A static Holstein distortion of the Hubbard model on the diamond chain at n = 5/6

Spin-½ electrons move on an infinite one-dimensional lattice with sites A, B, C, D, E and F in each cell. Each cell's bonds, with the far end's cell offset in brackets, are A–B, A–C, B–D, C–D, D–E, D–F, E–A(1), F–A(1). Coordination numbers are 4 for A and D, and 2 for B, C, E and F.

  H = −Σ_bonds t T_ij + Σ_sites U d_i,

with T_ij = Σ_σ (c†_iσ c_jσ + h.c.), n_i = n_i↑ + n_i↓ and d_i = n_i↑ n_i↓. Here t = 1 and U = 2. There are n = 5/6 electrons per site, or 5 per cell, and e is the ground-state energy per site. A static distortion adds u n_i to H on B and C, and subtracts it on E and F, at an elastic cost Ku² per site, with |u| ≤ 4. For which K does the minimum of Φ = e(u) + Ku² provably lie at u ≠ 0, and where?

Bounds on e, Φ and |u| are rounded outwards (lower ones down, upper ones up), and the limits on K down. Gaps come from the printed numbers.

Lower bounds come from Anderson's argument. In a symmetry-averaged state equivalent terms have equal means, so one cell of H − μ Σ n_i has the same mean as any cluster operator h with the same total coefficient for each type of term. That mean is at least the lowest level of h over all particle numbers. The equivalent sites are A ~ D and B ~ C ~ E ~ F. At u ≠ 0 only the symmetries that keep the distortion count, so some types split. The coefficients are optimized on the sites B0 C0 D0 E0, and then on A0 B0 C0 D0 E0 F0 A1 B1, there with T_ij and S_i·S_j allowed on further pairs (S_i the spin at i), in 9 s a point. Sites are named by position, so B1 is site B of cell 1. Upper bounds are from matrix-product states of bond dimension up to 56. The gap between the two is given relative to the energy 0.931 that the undistorted trial state gains over uncorrelated sites, filled at random so as to minimize just the on-site terms. At u = 0 these have energy 0.

At u = 0, with sites numbered from 1 as listed, the coefficients on four sites, at μ = 0.385, round to
  h = −8(T_13 + T_23 + T_34)/3 + 4 d_3 + 8(d_1 + d_2 + d_4)/3 − 0.77 n_3 − 1.54(n_1 + n_2 + n_4)/3.
With 0, 1, 2, … electrons the lowest levels are about 0.00, −5.26, −9.49, −9.623, −9.623, −7.94, −6.14, 0.04, 7.38. The proved minimum gives e ≥ [−9.6227 + 0.385 × 5]/6 ≥ −1.283.

At u = 2, the coefficients on four sites, at μ = 0.69, round to
  h = −4(T_13 + T_23)/2 − 4 T_34 + 4 d_3 + 4(d_1 + d_2)/2 + 4 d_4 + 2.62(n_1 + n_2)/2 − 5.38 n_4 − 1.38 n_3.
The levels are about 0.00, −8.10, −14.381, −14.380, −13.84, −11.88, −8.92, −3.12, 3.72. The proved minimum gives e ≥ [−14.3811 + 0.69 × 5]/6 ≥ −1.822.

The table's other lower bounds, including all those on 8 sites, come from separate certificates that are not shown. Unless stated otherwise, what follows uses the better lower bound in each row.
u | lower bound, 4 sites | lower bound, 8 sites | upper bound | gap
0 | −1.283 | −0.992 | −0.931 | 6.6%
0.25 | −1.378 | −1.021 | – | –
0.5 | −1.418 | −1.060 | −1.005 | 5.9%
1 | −1.524 | −1.160 | −1.103 | 6.1%
1.5 | −1.659 | −1.312 | −1.253 | 6.3%
2 | −1.822 | −1.521 | −1.464 | 6.1%
2.5 | −2.013 | −1.747 | −1.698 | 5.3%
3 | −2.227 | −1.991 | −1.949 | 4.5%
4 | −2.712 | −2.519 | – | –

The lattice distorts if some trial state has Φ below the lower bound at u = 0:
  u = 0.5: (−0.992 + 1.005)/0.5² proves it for K < 0.052
  u = 1: (−0.992 + 1.103)/1² proves it for K < 0.111
  u = 1.5: (−0.992 + 1.253)/1.5² proves it for K < 0.116
  u = 2: (−0.992 + 1.464)/2² proves it for K < 0.118
  u = 2.5: (−0.992 + 1.698)/2.5² proves it for K < 0.112
  u = 3: (−0.992 + 1.949)/3² proves it for K < 0.106
So u ≠ 0 for every K < 0.118. The bound from four sites would reach K < 0.074. If the trial energy at u = 0 were exact, the limit would be 0.296.

A symmetry reverses u, and e is concave in u since H is linear in it. So between grid points e lies above the chords of the lower bounds. At K = 0.094 the best trial state has Φ ≤ −1.698 + 0.094 × 2.5² ≤ −1.110.
range of u | slope of the chord | Φ is at least | verdict
0 to 0.25 | −0.116 | −1.016 | excluded
0.25 to 0.5 | −0.156 | −1.037 | excluded
0.5 to 1 | −0.2 | −1.066 | excluded
1 to 1.5 | −0.304 | −1.101 | excluded
1.5 to 2 | −0.418 | −1.145 | possible
2 to 2.5 | −0.452 | −1.161 | possible
2.5 to 3 | −0.488 | −1.161 | possible
3 to 4 | −0.528 | −1.145 | possible
Solving for the crossings, and rounding outwards, leaves 1.57 ≤ |u| ≤ 3.45.

At K = 0.065, u = 3 gives Φ ≤ −1.364, which leaves 2.65 ≤ |u| ≤ 4. At K = 0.2, u = 0.5 gives Φ ≤ −0.955, which leaves |u| ≤ 1.05. At K = 0.6, u = 0 gives Φ ≤ −0.931, which leaves |u| ≤ 0.45.